Branching on symmetry in a 2-RDM bound: 8 electrons in 6 orbitals of nitryl chloride with its N–O4 bond stretched to 2.10 Å

Nitryl chloride (ClNO₂, SMILES Cl[N+](=O)[O-], with its heavy atoms numbered from the left), with its N–O4 bond stretched from 1.16 to 2.10 Å. It lies in the xy plane. Bond lengths in Å: N–O3 1.16. We keep 8 electrons in 6 localized RHF/6-31G* orbitals, and freeze the other 32. Filled in the mean field: 1 = s(O4), 2 = sp(N), 3 = πz(N–O3), 4 = p(O4). Empty: 5 = πz*(N–O3), 6 = p′(O4).

H = Σ h_pq E_pq + ½ Σ (pq|rs)(E_pq E_rs − δ_qr E_ps), where E_pq = a_p†a_q + b_p†b_q, and a and b annihilate up and down electrons. Our bounds are for this finite model, defined by these rounded integrals, with h_pq = h_qp, (pq|rs) = (qp|rs) = (rs|pq) and all others zero. All energies are in millihartree.
h11 = −4410, h22 = −3747, h33 = −2979, h44 = −3718, h55 = −2802, h66 = −3761, h12 = −72, h16 = 168, h24 = −2, h26 = 71, h35 = −353, h46 = 5
(11|11) = 797, (11|22) = 308, (11|33) = 199, (11|44) = 767, (11|55) = 217, (11|66) = 754, (22|22) = 786, (22|33) = 454, (22|44) = 301, (22|55) = 547, (22|66) = 351, (33|33) = 603, (33|44) = 197, (33|55) = 578, (33|66) = 221, (44|44) = 794, (44|55) = 215, (44|66) = 705, (55|55) = 607, (55|66) = 246, (66|66) = 772
(12|12) = 6, (14|14) = 157, (15|15) = 1, (16|16) = 150, (23|23) = 33, (24|24) = 2, (25|25) = 70, (26|26) = 40, (35|35) = 184, (36|36) = 1, (46|46) = 39, (56|56) = 4
(11|12) = 2, (11|16) = 1, (11|24) = 1, (11|26) = −80, (11|35) = 34, (11|46) = −1, (22|14) = 3, (22|16) = −56, (22|24) = 1, (22|26) = 101, (22|35) = 160, (22|46) = −1, (33|12) = −3, (33|14) = −3, (33|16) = −26, (33|24) = −2, (33|26) = 54, (33|35) = −52, (44|12) = 2, (44|16) = −6, (44|24) = 1, (44|26) = −73, (44|35) = 32, (44|46) = −1, (55|12) = −4, (55|14) = −1, (55|16) = −31, (55|24) = −1, (55|26) = 71, (55|35) = 18, (66|12) = 4, (66|16) = −9, (66|24) = 1, (66|26) = −74, (66|35) = 43, (66|46) = −1
(12|16) = −26, (12|26) = −4, (12|35) = −2, (13|23) = −1, (13|25) = −2, (14|24) = 1, (14|35) = 3, (14|46) = −4, (15|23) = −2, (15|25) = −3, (15|56) = −1, (16|26) = −3, (16|35) = −9, (23|25) = 47, (23|36) = 6, (23|56) = 10, (24|35) = 1, (24|46) = −7, (25|36) = 9, (25|56) = 14, (26|35) = 28, (35|46) = −1, (36|56) = 2

We want a narrow window on the energy E of the lowest singlet. Does symmetry help more than further positivity conditions? The variational 2-RDM (two-electron reduced density matrix) lower bound, or bootstrap, is a semidefinite program. Its unknowns are the one- and two-body moments (expectation values), and it minimizes ⟨H⟩ under conditions that the true state meets. The moments that it finds, the minimizer, need not be those of any state. They can be taken real, and averaged over spin rotations and the changes of orbitals' signs that leave H unchanged. We start with the sum rules ⟨N⟩ = 8, ⟨E_pq N⟩ = 8⟨E_pq⟩ and ⟨S²⟩ = 0, and with ⟨O†O⟩ ≥ 0 for every O that removes two electrons (the P condition), adds two (Q) or moves one (G). Our plan from the start is to branch on a symmetry. In the first step we compare that with some cheap conditions, and then we set a target for the gap. At each later step we try further conditions, going on to larger ones, up to a limit, if none gains much. We shortlist them by their results, and from that list keep the cheapest that meets the target, or else the cheapest that gains at least nine tenths as much as the best.

For orbital 1, say, α1 = a1†a1, β1 = b1†b1, α1′ = 1 − α1, n1 = E11, m1 = 2 − n1, S1 is its spin, and z1 and s1 project on zero and single occupation. A configuration lists the number of electrons in each orbital. The upper bound comes from a trial state, here the lowest singlet eigenvector, at −18288.498. Its main configurations, with their weights rounded down, are 222200 87.4%, 222002 7.0%, 220220 4.1%, 022202 0.44%, 220022 0.31%, 202220 0.21%. Numbers are computed in floating point unless they are called proved. Proved bounds are rounded outwards. Unproved energies and gains can be off by 1 in their last digit, as we round them so that they add up. Working uses the printed numbers, an expectation value given without working uses the unrounded moments, and a 0 may be a small number rounded.

Step 1. P, Q and G give −18291.419, which leaves a gap of 2.921. We show a few of the moments, rounded, in units of 10⁻⁴. We mostly pick ones that differ a lot from the trial state's, or that a test below depends on.
moment | meaning | trial state | minimizer
z2 | sp(N) empty | 27 | 62
m2m4 | holes in sp(N) times holes in p(O4) | 9 | 159
m2n6 | holes in sp(N) times electrons in p′(O4) | 43 | 268
S2·S5 | spin correlation of sp(N) and πz*(N–O3) | 4 | 12
S4·S5 | spin correlation of p(O4) and πz*(N–O3) | 0 | −49
E52² | a pair from sp(N) to πz*(N–O3) | −941 | −1228
E62² | a pair from sp(N) to p′(O4) | −372 | −898
Against the trial state, the minimizer changes the terms of H that move no electrons by +3.86. Among the others, it saves most on moving a pair from sp(N) to p′(O4) (−2.11), then a pair from sp(N) to πz*(N–O3) (−2.01), then an electron from sp(N) to p′(O4) (−1.60).

To find the numbered tests, we scan thousands of simple inequalities at the minimizer, and pick a few that it breaks, favouring short ones with a large estimated gain.

(1) The spin of πz*(N–O3) can couple to sp(N) only while that holds one electron, and S2·S5 is −¾ in a singlet and ¼ in a triplet. So S2·S5 ≤ ¼ s2.
⟨¼ s2 − S2·S5⟩ = ¼(25) − 12 = −5.75, which is impossible. The trial state gives 1.

Erdahl's T1 condition is ⟨O†O + OO†⟩ ≥ 0 for any sum O of products of three annihilators. The three-body terms cancel. T2 is like T1, but for products of a creator followed by two annihilators. Braces limit O to some orbitals. Three sets in braces give the orbitals for each of O's three factors. Doublet or quartet limits O to that spin. We can ask that a few orbitals have a positive reduced density matrix, with only the electron numbers and spins that the other orbitals can complete. Its higher moments are new unknowns, shared with any other condition on those orbitals.
A condition's cost is its number of Lagrange multipliers: one for an equation or inequality, and r(r + 1)/2 for each spin block with r rows, which makes 2034 for P, Q and G. Its least eigenvalue is that of its matrix at the current minimizer, in the moments' units, with a row for each distinct product of operators. Its gain is the rise in the bound when we add it and solve again. A density matrix has a row for each allowed state. Higher moments are chosen to make the least eigenvalue as large as possible, even where kept conditions share them.
To search for good orbitals for a type of condition, we estimate the gains of many choices, solve with up to three of the most promising, and list the best. Other candidates may just take the orbitals of a numbered test. In all we solve with 13 conditions, and list 5.
condition | cost | least eigenvalue | gain
(1) for every choice of orbitals | 30 | – | 0.077
doublet T2 on {2,3,6}†{5}{2,3} | 78 | −38 | 0.260
density matrix of {2,5,6} | 91 | −5.4 | 0.901
T1 on {2,3,5,6} | 220 | −34 | 0.821
quartet T2 on {2,3,5,6} | 300 | −43 | 0.750

Now consider symmetry. Every term of H changes the number of electrons in {3,5} by an even amount, so an eigenstate can be taken to have a definite parity there, which is that of the number of singly occupied orbitals.
{3,5} is even in the trial state, which requires s3 − s5 = 0. The minimizer has ⟨s3 − s5⟩ = 37 − 82 = −45, which shows that it mixes in the other parity.

We can add the density matrix of such a set with both parities, or branch: solve once with only its even states and once with only its odd ones, and take the lower of the two bounds.
orbitals | both parities | even | odd | gain
{3,5} | −18291.419 | −18290.872 | −18075.095 | 0.547
As planned, we branch on {3,5}, which gains less than the best of the conditions above, even though we put a low cap on their cost. Adding all of T1 instead would gain 1.218 at a cost of 2695. The odd branch is already above the trial state, so only the even one needs more work, and its gap is 2.374. We set a target of 0.7. From now on, a density matrix keeps only the states that can occur in that branch.

Step 2.
moment | meaning | trial state | minimizer
z2 | sp(N) empty | 27 | 53
m2m4 | holes in sp(N) times holes in p(O4) | 9 | 133
m2n6 | holes in sp(N) times electrons in p′(O4) | 43 | 215
m4n6 | holes in p(O4) times electrons in p′(O4) | 2956 | 3004
E62² | a pair from sp(N) to p′(O4) | −372 | −782

The negative eigenvalues of the whole T1 matrix, over spin orbitals, add up to −295 in those units, with most weight on products of the orbitals 235 (21%), 466 (18%), 266 (15%) and 255 (10%). Those of T2 add up to −2448, led by 2†34 (9%), 3†26 (7%), 6†35 (7%) and 4†25 (5%).

(2) W = S2·S6 − 3 S2·S5 vanishes unless sp(N) has an unpaired electron. If only orbital 6 has one too, W ≥ −¾, and if only 5 has, W ≥ −¾. If both have, W is −½ in the quartet and ½ ± ½√13 in the doublets. So, rounding down, W ≥ −(11/8) s2.
⟨(11/8) s2 + S2·S6 − 3 S2·S5⟩ = (11/8)(20) + (−21) − 3(10) = −23.5, which is impossible. The trial state gives 6.9. Mixing in 23.5/30.4 ≈ 77% of the trial state would repair it, so alone it can close at most that much of the gap.

(3) X = α6 + β6 − α1′ − α4′ − β4′ takes integer values, so X(X − 1) ≥ 0.
⟨½X(X − 1)⟩ = ⟨α1′ + α4′ + β4′ + α1′α4′ + α1′β4′ − α1′α6 − α1′β6 + α4′β4′ − α4′α6 − β4′α6 − α4′β6 − β4′β6 + α6β6⟩ = 48 + 755 + 755 + 0 + 0 − 48 − 47 + 732 − 755 − 747 − 747 − 755 + 799 = −10, which is impossible. The trial state gives 5.1. So alone it can close at most 10/15.1 ≈ 66% of the gap.

A triangle inequality says that the probabilities of an occupation pattern on three spin orbitals and of its opposite have a nonnegative sum.
We solve with 16 conditions, and list 8.
condition | cost | least eigenvalue | gain
(3) alone | 1 | – | 0.106
(2) alone | 1 | – | 0.113
quartet T2 on {2,3,6} | 45 | −24 | 0.215
quartet T1 on {1,2,3,4,5} | 55 | 0.64 | 0.000
(3) for every choice of orbitals | 60 | – | 0.106
density matrix of {2,5,6} | 80 | −4.4 | 0.954
T1 on {2,3,5,6} | 220 | −22 | 0.631
all triangle inequalities | 440 | −3.8 | 0.020
We keep the density matrix of {2,5,6}, and the gap falls to 1.420.

Step 3. The unit is now 10⁻⁵.
moment | meaning | trial state | minimizer
m3n5 | holes in πz(N–O3) times electrons in πz*(N–O3) | 18341 | 19000
m4n5 | holes in p(O4) times electrons in πz*(N–O3) | 1354 | 291
m4n6 | holes in p(O4) times electrons in p′(O4) | 29561 | 30929
S4·S5 | spin correlation of p(O4) and πz*(N–O3) | 0 | −207
E62² | a pair from sp(N) to p′(O4) | −3718 | −5971

The negative eigenvalues of T1 add up to −1814, led by 466 (23%), 235 (17%), 255 (11%) and 355 (9%). Those of T2 add up to −11225, led by 4†25 (8%), 6†35 (8%), 2†34 (4%) and 3†36 (4%).

(4) This tests the amplitude for moving a pair from sp(N) to πz*(N–O3) with the T1 operators u = a3a5b5 and v = a2b2a3, writing (u,v) for ⟨u†v + vu†⟩.
(u,u) = ⟨α3α5β5 + α3′α5′β5′⟩ = ⟨α3′ − α3′α5 − α3′β5 + α5β5⟩ = 4890 − 4764 − 4736 + 4854 = 244
(v,v) = ⟨α2β2α3 + α2′β2′α3′⟩ = ⟨1 − α2′ − β2′ − α3′ + α2′β2′ + α2′α3′ + β2′α3′⟩ = 100000 − 504 − 504 − 4890 + 391 + 20 + 128 = 94641
(u,v) = ⟨a5†b5†b2a2⟩ = −5201
For O = 19u + v, (O,O) = 361(244) + 94641 + 38(−5201) = −14913, which is impossible. The trial state gives 3126.

(5) X = α2′ + β3′ + α6 − α4′ − β5 takes integer values, so X(X − 1) ≥ 0.
⟨½X(X − 1)⟩ = ⟨α4′ + β5 + α2′β3′ − α2′α4′ − α2′β5 + α2′α6 − β3′α4′ − β3′β5 + β3′α6 + α4′β5 − α4′α6 − β5α6⟩ = 7736 + 5134 + 128 − 109 − 397 + 250 − 97 − 4764 + 118 + 4 − 7735 − 322 = −54, which is impossible. The trial state gives 136. So alone it can close at most 54/190 ≈ 28% of the gap.

T2′ extends T2 by letting each of its two squares add its own single annihilators, on any of the same orbitals, to O.
We solve with 14 conditions, and list 7.
condition | cost | least eigenvalue | gain
(5) alone | 1 | – | 0.019
T2′ on {2,4} | 81 | −38 | 0.003
(4) for every choice of orbitals | 120 | – | 0.028
density matrix of {2,3,5,6} | 161 | −40 | 1.073
T1 on {2,3,5,6} | 220 | −123 | 0.331
doublet T2 on {2,4}†{3,5}{2,4,6} | 300 | −159 | 0.035
all triangle inequalities | 440 | −3.9 | 0.002
We keep the density matrix of {2,3,5,6}, and the gap falls to 0.347.

That meets the target. Without branching, the same additions and the density matrix of {3,5} with both parities would leave 0.351. For comparison, the even branch would leave 1.564 with all of T1 at a cost of 2695, or 0.029 with all of T2′ at a cost of 30201.

For the conditions that we kept, the Lagrange multipliers write H as a constant plus terms with nonnegative expectation values (a sum-of-squares certificate, too long to print). Rounding them and the trial state, checking in exact arithmetic and rounding the result outwards proves that the odd branch is at least −18075.096, and that −18288.846 ≤ E ≤ −18288.498.
Evaluating the certificate in the trial state shows where the remaining gap is, rounded so as to add up: 0.014 in P, 0.049 in Q, 0.180 in G, 0.011 in the density matrix of {2,5,6} and 0.093 in the density matrix of {2,3,5,6}. The other condition has under 0.001.